Order of two Bloch levels at X in a tetragonal lattice with space group P4₂/mnm

A particle in the infinite continuum has H = −∇² + V, with

V = −0.5 C₁ + 0.1 C₂
C₁ = sin x sin y cos z
C₂ = cos x cos 3z + cos y cos 3z

The coordinates are the phases bᵢ·r of the cell's reciprocal basis, so ∇² = ∂x² + ∂y² + 0.25∂z², with energies in units of ħ²b₁²/2m. Reciprocal vectors G = (h, j, l) have integer entries, and |G|² = h² + j² + 0.25l².

At Bloch vector k = (1/2, 0, 0), sector A is odd under (x, y, z) → (−x + π, y + π, z + π) and (−x + π, y + π, −z + π). Sector B is odd under (−x + π, y + π, z + π) and (x, y, −z). Bound their lowest levels, E_A and E_B, and Δ = E_B − E_A.

Bounds and percentage ranges are rounded outwards (lower limits down, upper ones up), and each term in a sum's upper bound is rounded up. Percentages and bounds on Δ come from the printed numbers.

Term by term V ≥ −(0.5×1 + 0.1×2) = −0.7, and subdividing the cell proves V ≥ v = −0.521.

Sector A has symmetrized waves of kinetic energy 0.25, 0.5, 1.25, …, of which nine are needed.

function | kinetic energy t | mean square
f₁ = cos(x/2) − sin(x/2) | 0.25 | 1
f₂ = cos(x/2 + y) cos z − sin(x/2 − y) cos z | 1.5 | 1/2
f₃ = sin(x/2 + y) cos z − cos(x/2 − y) cos z | 1.5 | 1/2
f₄ = cos(x/2) cos 3z + sin(x/2) cos 3z | 2.5 | 1/2
f₅ = cos(3x/2 + y) cos z + sin(3x/2 − y) cos z | 3.5 | 1/2
f₆ = sin(3x/2 + y) cos z + cos(3x/2 − y) cos z | 3.5 | 1/2
f₇ = cos(x/2 + y) cos 3z − sin(x/2 − y) cos 3z | 3.5 | 1/2
f₈ = sin(x/2 + y) cos 3z − cos(x/2 − y) cos 3z | 3.5 | 1/2
f₉ = cos(3x/2) cos 3z − sin(3x/2) cos 3z | 4.5 | 1/2

C₁f₁ = −(1/4) f₂ − (1/4) f₃ − (1/4) f₅ + (1/4) f₆
C₂f₁ = (1/2) f₄ + (1/2) f₇ − (1/2) f₈ + (1/2) f₉
Vf₁ = 0.125 f₂ + 0.125 f₃ + 0.05 f₄ + 0.125 f₅ − 0.125 f₆ + 0.05 f₇ − 0.05 f₈ + 0.05 f₉

So f₁ has energy θ = 0.25, and squared couplings (after normalization) w₂ = 0.125²/2 = 0.0078125, w₃ = 0.125²/2 = 0.0078125, w₄ = 0.05²/2 = 0.00125, w₅ = 0.125²/2 = 0.0078125, w₆ = 0.125²/2 = 0.0078125, w₇ = 0.05²/2 = 0.00125, w₈ = 0.05²/2 = 0.00125 and w₉ = 0.05²/2 = 0.00125. W = V − v is nonnegative with mean 0.521 in f₁, so Cauchy–Schwarz gives W ≥ |Wf₁⟩⟨Wf₁|/⟨f₁, Wf₁⟩ (Aronszajn). This rank-one term lifts the lowest level of −∇² + v from −0.271 to at least E, for any E between that and the next level, −0.021, at which Σ w/(t + v − E) ≤ 0.521²/(E + 0.271) − 0.521. At E = −0.03 the left side is 0.015625/1.009 + 0.00125/2.009 + 0.018125/3.009 + 0.00125/4.009 ≤ 0.016 + 0.001 + 0.007 + 0.001 = 0.025 and the right is at least 0.605, so E_A ≥ −0.03. V averages 0 in f₂, so f₁ + u f₂ has energy (0.25 + 0.125 u + 0.75 u²)/(1 + 0.5 u²), and u = −0.1 gives E_A ≤ 0.25.

Sector B starts at t = 0.5, 1.25, 1.5, …, of which eleven are needed.

function | t | mean square
g₁ = cos(x/2) sin z + sin(x/2) sin z | 0.5 | 1/2
g₂ = cos(x/2) sin 2z − sin(x/2) sin 2z | 1.25 | 1/2
g₃ = sin(x/2 + y) sin 2z + cos(x/2 − y) sin 2z | 2.25 | 1/2
g₄ = cos(x/2 + y) sin 2z + sin(x/2 − y) sin 2z | 2.25 | 1/2
g₅ = cos(3x/2) sin 2z + sin(3x/2) sin 2z | 3.25 | 1/2
g₆ = sin(3x/2 + y) sin 2z − cos(3x/2 − y) sin 2z | 4.25 | 1/2
g₇ = cos(3x/2 + y) sin 2z − sin(3x/2 − y) sin 2z | 4.25 | 1/2
g₈ = cos(x/2) sin 4z − sin(x/2) sin 4z | 4.25 | 1/2
g₉ = sin(x/2 + y) sin 4z + cos(x/2 − y) sin 4z | 5.25 | 1/2
g₁₀ = cos(x/2 + y) sin 4z + sin(x/2 − y) sin 4z | 5.25 | 1/2
g₁₁ = cos(3x/2) sin 4z + sin(3x/2) sin 4z | 6.25 | 1/2

C₁g₁ = (1/8) g₃ − (1/8) g₄ − (1/8) g₆ − (1/8) g₇
C₂g₁ = −(1/4) g₂ − (1/4) g₃ − (1/4) g₄ − (1/4) g₅ + (1/4) g₈ + (1/4) g₉ + (1/4) g₁₀ + (1/4) g₁₁
Vg₁ = −0.025 g₂ − 0.0875 g₃ + 0.0375 g₄ − 0.025 g₅ + 0.0625 g₆ + 0.0625 g₇ + 0.025 g₈ + 0.025 g₉ + 0.025 g₁₀ + 0.025 g₁₁

Here θ = 0.5, and w₂ = 0.025² = 0.000625, w₃ = 0.0875² = 49/6400, w₄ = 0.0375² = 9/6400, w₅ = 0.025² = 0.000625, w₆ = 0.0625² = 1/256, w₇ = 0.0625² = 1/256, w₈ = 0.025² = 0.000625, w₉ = 0.025² = 0.000625, w₁₀ = 0.025² = 0.000625 and w₁₁ = 0.025² = 0.000625. Now W has mean 0.521, and E = 0.486 lies between −0.021 and 0.729. The sum is 0.000625/0.243 + 0.0090625/1.243 + 0.000625/2.243 + 0.0084375/3.243 + 0.00125/4.243 + 0.000625/5.243 ≤ 0.0026 + 0.0073 + 0.0003 + 0.0027 + 0.0003 + 0.0002 = 0.0134, against 0.521²/0.507 − 0.521 ≥ 0.0143, so E_B ≥ 0.486. V averages 0 in g₃, so g₁ + u g₃ has energy (0.5 − 0.175 u + 2.25 u²)/(1 + u²), and u = 0.05 gives E_B ≤ 0.496.

So far 0.236 ≤ Δ ≤ 0.526, which already puts A lower. Now let P project on a sector's n functions of least kinetic energy, listed above or not. Ritz's upper bound ignores the rest. Schur's lower bound keeps the couplings to them, but lowers V to −0.521 among them. Aronszajn's lowers W = V + 0.521 ≥ 0 to WP(PWP)⁻¹PW, and also bounds the second level, which Temple's inequality needs.

sector | n | Ritz (upper) | Schur | Aronszajn | Temple | (upper − best lower)/splitting | time
A | 1 | 0.25 | −0.03 | −0.03 | no bound | 108% | 4 ms
A | 5 | 0.250 | 0.221 | 0.223 | 0.079 | 10% | 5 ms
A | 12 | 0.2370 | 0.2298 | 0.2300 | 0.1499 | 2.7% | 6 ms
A | 27 | 0.231017 | 0.230963 | 0.230964 | 0.229738 | 0.020% | 8 ms
A | 62 | 0.2309705 | 0.2309676 | 0.2309676 | 0.2308525 | 0.0011% | 15 ms
B | 1 | 0.500 | 0.486 | 0.487 | 0.411 | 5.0% | 4 ms
B | 4 | 0.500 | 0.488 | 0.488 | 0.470 | 4.6% | 4 ms
B | 9 | 0.4938 | 0.4907 | 0.4907 | 0.4791 | 1.2% | 6 ms
B | 23 | 0.49124 | 0.49110 | 0.49110 | 0.49025 | 0.054% | 11 ms
B | 56 | 0.4911186 | 0.4911175 | 0.4911175 | 0.4911039 | 0.00042% | 15 ms

Hence 0.2601470 ≤ Δ ≤ 0.2601510, and A is lower. Among all the levels at this k (uncertified), E_A is shared by bands 1 and 2 and E_B is shared by bands 5 and 6.

First-order perturbation theory gives Δ = 0.25. Second order gives 0.25 − 0.015625/1.25 − 0.00125/2.25 − 0.018125/3.25 − 0.00125/4.25 ≈ 0.231073 for A, which is provably too high, by 0.039% to 0.041% of |Δ|. For B it gives 0.5 − 0.000625/0.75 − 0.0090625/1.75 − 0.000625/2.75 − 0.0084375/3.75 − 0.00125/4.75 − 0.000625/5.75 ≈ 0.491139, which is provably too high, by 0.0078% to 0.0083% of |Δ|.

Against E_A ≈ 0.23097, at n = 12 the Ritz value, 0.23693, is 0.00596 too high and the Schur bound, 0.22989, is 0.00108 too low. The omitted part of the state has mean kinetic energy 3.6 and mean potential −0.03 (uncertified), where the bound assumes −0.521. Giving every omitted function the least of their kinetic energies, 3.25, makes the Schur bound 0.22901, which multiplies its error by 1.8. Using the floor −0.7 instead makes the Schur bound 0.22941, which multiplies its error by 1.4.